Closed-form bounds for p-divinylbenzene in the Hubbard model

The molecule is C₁₀H₁₀, with the SMILES C=Cc1ccc(C=C)cc1. Its 10 carbons, numbered in that order, have one π orbital each, and the 10 bonds are 1–2–…–8, 9–10, 3–10 and 6–9. The Hamiltonian is H = −t Σ hᵢⱼ + U Σ nᵢ↑nᵢ↓, where hᵢⱼ = Σσ (c†ᵢσ cⱼσ + h.c.) hops along a bond. Here t = 1 and U = 6, so energies are in units of t.

We bracket E₀, the lowest energy of this finite lattice model with 10 π electrons, from the bond graph and its spectrum. Working figures are rounded, while bounds come from interval arithmetic.

Bounds are rounded outwards (lower ones down, upper ones up), and working figures to the nearest. Gaps and percentages come from the printed bounds, and a percentage after “at least” is rounded down.

The graph is bipartite, with the five atoms 1, 3, 5, 7 and 9 on one sublattice and five on the other, so by Lieb's theorem the ground state has spin 0. Its adjacency matrix A has no zero eigenvalues, and the eigenvalues are ±x, where y = x² solves y⁵ − 10y⁴ + 33y³ − 44y² + 24y − 4 = 0. So x = 2.2143, 1.6751, 1 (twice) and 0.5392. Dropping the repulsion gives E₀ ≥ −2Σx ≥ −12.858.

At half filling the repulsion equals 3Σ(nᵢ − 1)². Shared equally among each atom's bonds, it leaves 10 dimers, whose lowest states are singlets at w/2 − √(w²/4 + 4), with w the mean of 6/degree over the two ends.

degrees | bonds | w | energy ≥
1 and 2 | 2 | 9/2 | −0.7604
2 and 2 | 2 | 3 | −1.0000
2 and 3 | 6 | 5/2 | −1.1085

These add up to −10.1718. Give each atom all of its repulsion and half of each hop. Its d neighbours act as one orbital with hopping √d/2, so that star's lowest energy is 1.5 − √(2.25 + d). With two of degree 1, six of degree 2 and two of degree 3, E₀ ≥ −2×0.3028 − 6×0.5616 − 2×0.7913 = −5.5578.

Langer and Mattis's bound splits H − 15 by spin, into two copies of Tσ + 1.5Σsᵢ(nᵢσ − ½), where Tσ is one spin's hopping and sᵢ = 2nᵢ,−σ − 1 = ±1 is conserved. With s the diagonal matrix of those signs, each is at least −½tr√(A² + 2.25 − 1.5(As + sA)). Changing sign on one sublattice reverses only the last term, so by concavity it can be dropped:
E₀ ≥ 15 − tr√(A² + 2.25) ≈ 15 − 2(2.6745 + 2.2485 + 2×1.8028 + 1.5940) = −5.2452, and the certified bound is E₀ ≥ −5.246.

For upper bounds, let the two spins fill the negative levels of −A with opposite staggered potentials ±Δ. At Δ = 2.7, with ω = √(x² + Δ²), each eigenvalue ±x contributes −x²/ω to the hopping energy and Δ/ω to the total staggered moment.

x | eigenvalues | ω | x²/ω | Δ/ω
2.2143 | 2 | 3.4919 | 1.4041 | 0.7732
1.6751 | 2 | 3.1774 | 0.8831 | 0.8498
1.0000 | 4 | 2.8792 | 0.3473 | 0.9378
0.5392 | 2 | 2.7533 | 0.1056 | 0.9806

The hopping energy is −6.1748, and the moment per atom is m = 0.89584. Each atom's double occupancy is (1 − mᵢ²)/4, and uneven moments only lower the total, so this spin-density wave's repulsion is at most 15(1 − m²) ≈ 2.9621, and E₀ ≤ −3.212. A self-consistent unrestricted determinant reaches −3.226, with |n↑ − n↓| = 0.94 (1, 8), 0.89 (2, 4, 5, 7, 9, 10) and 0.84 (3, 6) on the atoms in brackets.

A product of singlets puts the six-electron ground state on the hexagon {3, 4, 5, 6, 9, 10} (at most −2.6485) and the two-electron one on 1–2 and 7–8 (3 − √13 = −0.6056 each). The other two bonds average to zero, so E₀ ≤ −3.859.

With the product of singlets, −5.246 ≤ E₀ ≤ −3.859, a gap of 36% of that state's binding energy from separate atoms. A Lanczos vector over 63,504 determinants reaches −4.292, so at least 31% of that gap is on the upper side. Redoing the closed-form constructions at other U, with Δ retuned (to 0, the free determinant, for U ≤ 2), gives:

U | E₀ ≥ | ≤ spin-density wave | ≤ product of singlets | gap to the best of these
0.5 | −11.684 | −11.607 | −10.806 | 0.66%
1 | −10.656 | −10.357 | −9.724 | 2.9%
2 | −8.980 | −7.857 | −7.881 | 14%
4 | −6.691 | −4.623 | −5.325 | 26%
8 | −4.273 | −2.447 | −2.992 | 43%
16 | −2.382 | −1.243 | −1.552 | 53%